Lower bounds from smaller clusters, for charges (−1, −1, −2, +2, +2) of masses (5, 5, 5, 1, 1) in a plane

Five point charges move in a continuous plane, with H = Σ pᵢ²/2mᵢ + Σᵢ<ⱼ qᵢqⱼ/rᵢⱼ and ħ = 1. Particles 1 to 5 have charges −1, −1, −2, +2, +2 and masses 5, 5, 5, 1, 1. E is the bottom of the spectrum, at zero total momentum, with identical particles symmetric in space. Labels such as 14 name groups of particles. Bound E by splitting H.

Bounds are rounded outwards (lower ones down, upper ones up). Gaps, and percentages of them, come from the printed numbers.

If H is split into pieces, E is at least the sum of their ground energies. An attraction −g/r with kinetic energy νk²/2, where the momentum k is conjugate to the separation, has the ground energy −2g²/ν. An isolated pair has ν = 1/mᵢ + 1/mⱼ:
attracting pairs | g | ν | energy alone
14, 15, 24, 25 | 2 | 1.2 | −20/3
34, 35 | 4 | 1.2 | −80/3

Drop the repulsions (12, 13, 23, 45) and divide each particle's kinetic energy equally among its attractions. Rounded down, the pairs get ν₁₄ = ν₁₅ = ν₂₄ = ν₂₅ = ν₃₄ = ν₃₅ = 13/30, so E ≥ −2[4 × 4/(13/30) + 2 × 16/(13/30)] ≥ −221.54. Better, particle 1 gives 0.5 to 14 and 0.5 to 15; 2 gives 0.5 to 24 and 0.5 to 25; 3 gives 0.5 to 34 and 0.5 to 35; 4 gives 0.23 to 14, 0.22 to 24 and 0.55 to 34; 5 gives 0.22 to 15, 0.23 to 25 and 0.55 to 35. Then ν₁₄ = ν₂₅ = 0.33; ν₁₅ = ν₂₄ = 0.32; ν₃₄ = ν₃₅ = 0.65, and E ≥ −2[2 × 4/0.33 + 2 × 4/0.32 + 2 × 16/0.65] ≥ −196.95.

At zero total momentum p₁ can be eliminated, and any combination Σcₙpₙ with cⱼ − cᵢ = 1 (and c₁ = 0) is conjugate to the separation of i and j. A semidefinite program picks
k₁₄ = 0.441p₂ + 0.48p₃ + p₄ + 0.384p₅, ν₁₄ = 0.513
k₁₅ = 0.441p₂ + 0.48p₃ + 0.384p₄ + p₅, ν₁₅ = 0.513
k₂₄ = −0.441p₂ + 0.039p₃ + 0.559p₄ − 0.057p₅, ν₂₄ = 0.513
k₂₅ = −0.441p₂ + 0.039p₃ − 0.057p₄ + 0.559p₅, ν₂₅ = 0.513
k₃₄ = −0.301p₃ + 0.699p₄ − 0.13p₅, ν₃₄ = 0.885
k₃₅ = −0.301p₃ − 0.13p₄ + 0.699p₅, ν₃₅ = 0.885
To three decimals, Σνk² is 0.399p₂² + 0.398p₃² + 1.198p₄² + 1.198p₅² + 0.399p₂·p₃ + 0.399p₂·p₄ + 0.399p₂·p₅ + 0.399p₃·p₄ + 0.399p₃·p₅ + 0.401p₄·p₅, and twice the kinetic energy is 0.4p₂² + 0.4p₃² + 1.2p₄² + 1.2p₅² + 0.4p₂·p₃ + 0.4p₂·p₄ + 0.4p₂·p₅ + 0.4p₃·p₄ + 0.4p₃·p₅ + 0.4p₄·p₅. Unrounded, the latter minus the former is positive semidefinite. So E ≥ −2[4 × 4/0.513 + 2 × 16/0.885] ≥ −134.70.

A triple can also keep part of a repulsion. Each takes a positive part of the kinetic form, which fixes its three ν (rounded here, with their shares of the isolated values; the rest of each is spent in triples that lack that pair). Its energy is at least inf (hφ)/φ for its Hamiltonian h and any φ > 0 (Barta). Here log φ is a polynomial of 255 terms in compactified distances, and Bernstein expansions verify the infimum. With optimized shares:
145 (and likewise 245): potential −0.4/r₁₄ − 0.4/r₁₅ + 0.54/r₄₅, with ν₁₄ = 0.1357 (11%), ν₁₅ = 0.1357 (11%), ν₄₅ = 0.0155 (0.78%). Its pair 14 alone would have −2.358, and the triple is above −2.433.
345: potential −2.36/r₃₄ − 2.36/r₃₅ + 2.92/r₄₅, with ν₃₄ = 0.5642 (47%), ν₃₅ = 0.5642 (47%), ν₄₅ = 0.4496 (22%). Its pair 34 alone would have −19.74, and the triple is above −20.167.
124 (and likewise 125): potential −0.42/r₁₄ − 0.42/r₂₄ + 0.5/r₁₂, with ν₁₄ = 0.1562 (13%), ν₂₄ = 0.1562 (13%), ν₁₂ = 0.0112 (2.8%). Its pair 14 alone would have −2.259, and the triple is above −2.579.
134 (and likewise 135, 234, 235): potential −1.18/r₁₄ − 0.82/r₃₄ + 1/r₁₃, with ν₁₄ = 0.4569 (38%), ν₃₄ = 0.2720 (23%), ν₁₃ = 0.0472 (12%). Its pair 14 alone would have −6.095, and the triple is above −7.040.
So E ≥ −2 × 2.433 − 20.167 − 2 × 2.579 − 4 × 7.040 ≥ −58.36.

From above, 300 correlated Gaussians give E ≤ −43.17, in ball arithmetic. Relative to that energy:
pieces | E ≥ | gap | seconds
pairs, equal shares | −221.54 | 413% | –
pairs, tuned shares | −196.95 | 356% | –
pairs, mixed momenta | −134.70 | 212% | 0.03
triples | −58.36 | 35% | 160
Thus −58.36 ≤ E ≤ −43.17, from the row for triples. Triples close 83% of the gap that pairs leave.

The rest is uncertified. The triples' own trial energies add up to −57.53, so up to about 5.5% of their gap comes from bounding them, and the rest from the splitting. With the repulsions dropped, the best triples would give about −127. In the Gaussian state the repulsion is 4.11 (12), 19.5 (13, 23) and 20.0 (45), or 48% of the pairs' gap of 91.53. Each triple's mean in that state exceeds its bound. The last column is the loss, relative to |E|, of the best splitting without that triple and its copies.
triple | mean | excess, over all copies | loss without it
145 (×2) | −0.854 | 3.158 | 6.3%
345 | −17.181 | 2.986 | 25%
124 (×2) | −1.311 | 2.536 | 9.0%
134 (×4) | −5.416 | 6.496 | 60%

The relaxations' optimal ⟨1/r⟩, beside the Gaussian state's:
pairs | coupling | pairs' optimum | triples' optimum | Gaussians
12 | +1 | dropped | 3.5 | 4.11
13, 23 | +2 | dropped | 4.3 | 4.87
14, 15, 24, 25 | −2 | 15.6 | 8.2 | 6.00
34, 35 | −4 | 18.1 | 10 | 10.2
45 | +4 | dropped | 3.2 | 5.00